Confining the equilibrium size of ²B₂ in three electrons on three charges 5/4 (isosceles triangle with apex angle 90°)

Three electrons move in the continuum around fixed point charges: X(1) and X(3) are each a distance R from X(2), at an angle of 90°. In atomic units Ĥ = h₁ + h₂ + h₃ + 1/r₁₂ + 1/r₁₃ + 1/r₂₃ + C/R, with h = −∇²/2 − (5/4)/r_X(1) − (5/4)/r_X(2) − (5/4)/r_X(3). Here C/R is the centres' exact repulsion, so C is 2·(25/16)/1 + (25/16)/1.414 ≈ 4.230. The point group is C2v, with X(1) at (0, 0.71, −0.24)R, X(2) at (0, 0, 0.47)R and X(3) at (0, −0.71, −0.24)R. E(R) is the lowest level in ²B₂ (transforming like y). Where is its minimum, with the shape held fixed?

Bounds are rounded outwards (lower ones down, upper ones up), C is rounded down in the bound for small R, and each chord's constant term comes from its rounded slope. Gaps and percentages come from the printed numbers, and the gaps are rounded up.

At each size, h is replaced by certified lower bounds on its levels, and 1/r₁₂ by the smaller (Q r₁₂ Q)⁻¹ on a set Q of orbital pairs. That is Bazley's lower bound on E, and it also gives a ρ below the next level. A normalized ψ of K correlated Gaussians gives the upper bound λ, with residual r = (Ĥ − λ)ψ. For a shift c that makes Ĥ + c positive, (Ĥ − E)(Ĥ − ρ)/(Ĥ + c) ≥ 0. This weighted form of Temple's inequality puts E within the gap μ(ρ + c)/(ρ − λ) of λ, for a certified μ ≥ ⟨r|(Ĥ + c)⁻¹|r⟩, rounded up far enough to cover the rounding of λ. An uncertified scan with a small basis locates the well and guides the choice of sizes. At R = 1.85, where ρ = −2.007 and c = 8.014:

K | λ | weighted gap
16 | −2.398 | 0.0295·6.007/0.391 ≤ 0.454
32 | −2.409 | 0.0115·6.007/0.402 ≤ 0.172
64 | −2.4138 | 0.00331·6.007/0.4068 ≤ 0.0489
128 | −2.4150 | 0.000956·6.007/0.4080 ≤ 0.0141
256 | −2.41534 | 0.000213·6.007/0.40834 ≤ 0.00314

The well's lowest upper bound is U = −2.41534, at R = 1.85. Other sizes, each with its own c, can do with fewer Gaussians where they lie well above that:

R | Bazley | ρ | K | λ | weighted gap | best lower bound L | seconds
0.9 | −1.9492 | −1.650 | 128 | −1.8752 | 0.000860·10.551/0.2252 ≤ 0.0403 | −1.9155 | 63
1.45 | −2.4239 | −2.026 | 256 | −2.37232 | 0.000218·6.857/0.34632 ≤ 0.00432 | −2.37664 | 230
1.67 | −2.4545 | −2.025 | 256 | −2.40896 | 0.000220·6.343/0.38396 ≤ 0.00364 | −2.41260 | 230
1.85 | −2.4549 | −2.007 | 256 | −2.41534 | 0.000213·6.007/0.40834 ≤ 0.00314 | −2.41848 | 210
2.04 | −2.4441 | −1.984 | 256 | −2.40968 | 0.000208·5.943/0.42568 ≤ 0.00291 | −2.41259 | 230
2.27 | −2.4199 | −1.978 | 256 | −2.39441 | 0.000202·5.859/0.41641 ≤ 0.00285 | −2.39726 | 220
2.9 | −2.3644 | −1.969 | 256 | −2.34669 | 0.000158·5.673/0.37769 ≤ 0.00238 | −2.34907 | 220
4 | −2.3215 | −1.962 | 32 | −2.3094 | 0.00477·6.081/0.3474 ≤ 0.0835 | −2.3215 | 17
4.4 | −2.3188 | −1.954 | 256 | −2.310618 | 3.95×10⁻⁵·5.885/0.356618 ≤ 0.000652 | −2.311270 | 220
4.7 | −2.3137 | −1.943 | 16 | −2.3046 | 0.0121·5.958/0.3616 ≤ 0.1994 | −2.3137 | 35
5.7 | −2.3252 | −1.918 | 32 | −2.3138 | 0.00200·6.14/0.3958 ≤ 0.0311 | −2.3252 | 30

Scaling lengths by R turns R²Ĥ into a kinetic energy plus R times a fixed potential, so R²E is concave and lies above its chords. Between sizes a and b, R²(E − U) is therefore at least its own chord less |U|(R − a)(b − R). Give each size with L > U the reach w = R√((L − U)/|U|), rounded down. By Cauchy–Schwarz, E stays above U between two sizes whose reaches add up to more than the step between them:

R | L − U | w | w + next w, against the step
0.9 | 0.49984 | 0.409 | 0.592 > 0.55
1.45 | 0.03870 | 0.183 | 0.2392 > 0.22
1.67 | 0.00274 | 0.0562 | —
1.85 | −0.00314 | no reach | —
2.04 | 0.00275 | 0.0688 | 0.2648 > 0.23
2.27 | 0.01808 | 0.196 | 0.676 > 0.63
2.9 | 0.06627 | 0.48 | 1.268 > 1.1
4 | 0.09384 | 0.788 | 1.701 > 0.4
4.4 | 0.104070 | 0.913 | 1.877 > 0.3
4.7 | 0.10164 | 0.964 | 2.064 > 1
5.7 | 0.09014 | 1.1 | —

For small R, uniting the centres and dropping the electrons' repulsion (1s² 2s, charge 15/4) gives E ≥ −15.8203125 + 4.2298/R, which is at least 5.32 up to R = 0.2. Its reach there is 0.357, and 0.766 > 0.7 joins it to R = 0.9. Over R ≤ 5.7, then, E is lowest between R = 1.67 and 2.04 (±10%), which proves a local minimum. The chords there, rounded down to R²E ≥ 7.64044 − 8.60416R and 8.88868 − 9.27888R, keep E above −2.4224 and −2.4216, so that minimum is in [−2.4224, −2.41534]. E is at least −2.311270 at R = 4.4 and down to −2.3138 or less at 5.7, so a barrier separates the well from the latter size. Scaling a trial function of kinetic energy T from its own size a gives E(R) ≤ T(a/R)² + (λ − T)(a/R). That is weakest between R = 2.9 and 4, where T = 2.1636 and 2.2854, and keeps E below −2.258 all the way. So the barrier is between 0.104070 and 0.1644 high. The minimum is between 0.07159 and 0.0787 below separated centres with one 1s electron on a charge 5/4, one 1s electron on another charge 5/4 and one 1s electron on another charge 5/4 (−25/32 − 25/32 − 25/32 = −2.34375), a depth known to ±4.7%. Other ways of breaking up, or of changing shape, may lie lower. Bazley's bounds alone first exceed U at R = 0.9 and 2.9, going outwards.